Replacing the long-range repulsion in the anion of [3]dendralene by a short-range lower bound

The neutral parent is C₆H₈, with the SMILES C=CC(=C)C=C. Its six carbons, numbered in that order, have one π orbital each, and the five bonds are 1–2–3–4, 5–6 and 3–5. The Hamiltonian is H = −Σ tᵢⱼhᵢⱼ + U Σ nᵢ↑nᵢ↓ + Σ Vᵢⱼ(nᵢ − 1)(nⱼ − 1), where hᵢⱼ = Σσ (c†ᵢσ cⱼσ + h.c.) hops along a bond. The hopping tᵢⱼ is 2.2 eV on 2–3 and 3–5, and 2.6 eV on the other bonds, with U = 11.26 eV. The geometry is idealized as flat, with bonds of 1.4 Å and 120° angles; 1–2–3–5 and 2–3–5–6 are trans. The last sum has each pair of atoms once. At r Å apart, Vᵢⱼ is Ohno's form U/√(1 + (Ur/14.4)²) rounded to 0.01 eV, which at the shortest distances gives 7.59 eV at 1.40 Å, 5.25 eV at 2.425 Å and 4.68 eV at 2.80 Å.

E₀ is the lowest energy of this finite Pariser–Parr–Pople model with seven π electrons. How much of the repulsion can a short-range model keep, while staying below it as an operator?

Bounds are rounded outwards (lower ones down, upper ones up), and the uniform repulsion W is rounded down. Errors come from the printed numbers.

Up to one-body terms the repulsion is ½Σᵢⱼ Vᵢⱼnᵢnⱼ, with Vᵢᵢ = U. Its rows for inequivalent atoms are:
atom 1: 11.26, 7.59, 5.25, 4.68, 3.67, 2.87
atom 2: 7.59, 11.26, 7.59, 5.25, 5.25, 3.67
atom 3: 5.25, 7.59, 11.26, 7.59, 7.59, 5.25
atom 4: 4.68, 5.25, 7.59, 11.26, 5.25, 4.68

Put xᵢ = nᵢ − ρᵢ, with ρ = (1.25, 1.02, 1.17, 1.29, 1.02, 1.25) rounded from the symmetry-averaged density of H's numerical ground state, so that Σxᵢ = 0; all eigenvalues below are on such neutral vectors. If V − W is positive semidefinite on them, dropping ½x·(V − W)x can only lower the energy. This is Onsager's argument, and it leaves the repulsion W and a one-body potential. The simpler model's ground state, tried in the full H, also gives an upper bound. A uniform on-site W can be as large as V's least eigenvalue, 2.030 eV, whose charge pattern is (0.20, −0.40, 0.70, −0.31, −0.40, 0.20). With W = 2.02 eV, the dropped term's mean in H's numerical ground state is spread over V's eigenvectors as follows.

eigenvalue v | ⟨x²⟩ along it | ½(v − 2.02)⟨x²⟩
2.030 | 0.7430 | 0.004
3.103 | 0.6458 | 0.350
5.132 | 0.4798 | 0.747
6.815 | 0.2102 | 0.504
11.297 | 0.1393 | 0.646

A small semidefinite program then chooses, for each of two ranges, a W that is positive semidefinite on neutral vectors and makes that mean nearly least, and V − W ⪰ 0 is checked exactly after rounding. The table has one entry of each symmetry class where some W isn't 0.

atom or pair | V | W on-site | W up to one bond
1 | 11.26 | 5.15 | 8.38
2 | 11.26 | 1.26 | 6.00
3 | 11.26 | 1.28 | 3.46
4 | 11.26 | 2.19 | 4.69
1–2 | 7.59 | 0 | 3.92
2–3 | 7.59 | 0 | 1.19
3–4 | 7.59 | 0 | 0.63

Each interacting model's energy is certified by Cholesky factorization in every spin sector, in about 0.02 s. The best determinant found gives −1.261 eV, which is 0.582 eV above the last row's upper bound. Errors are measured from that bound, as shares of this correlation energy.

W | largest eigenvalue of V − W | dropped term's mean in H's state | Σ⟨nᵢ↑nᵢ↓⟩ in the simpler model | E₀ ≥ | E₀ ≤ | lower bound's error
none (Hartree) | 11.30 | 4.490 | 1.99 | −7.038 | −0.915 | 893%
uniform on-site | 9.28 | 2.251 | 1.83 | −4.377 | −1.480 | 435%
on-site | 7.99 | 1.683 | 1.79 | −3.737 | −1.577 | 325%
up to one bond | 1.19 | 0.301 | 1.75 | −2.156 | −1.830 | 54%
all of V | 0.00 | 0.000 | 1.73 | −1.844 | −1.843 | –

Cutting V off in the fluctuations x, while keeping the one-body potential, isn't safe. Taking U alone or U and the bonds' Vᵢⱼ as W leaves least eigenvalues of −9.23 and −8.81 eV in V − W, and gives energies of about 4.406 and −2.846 eV, the first of which is above E₀.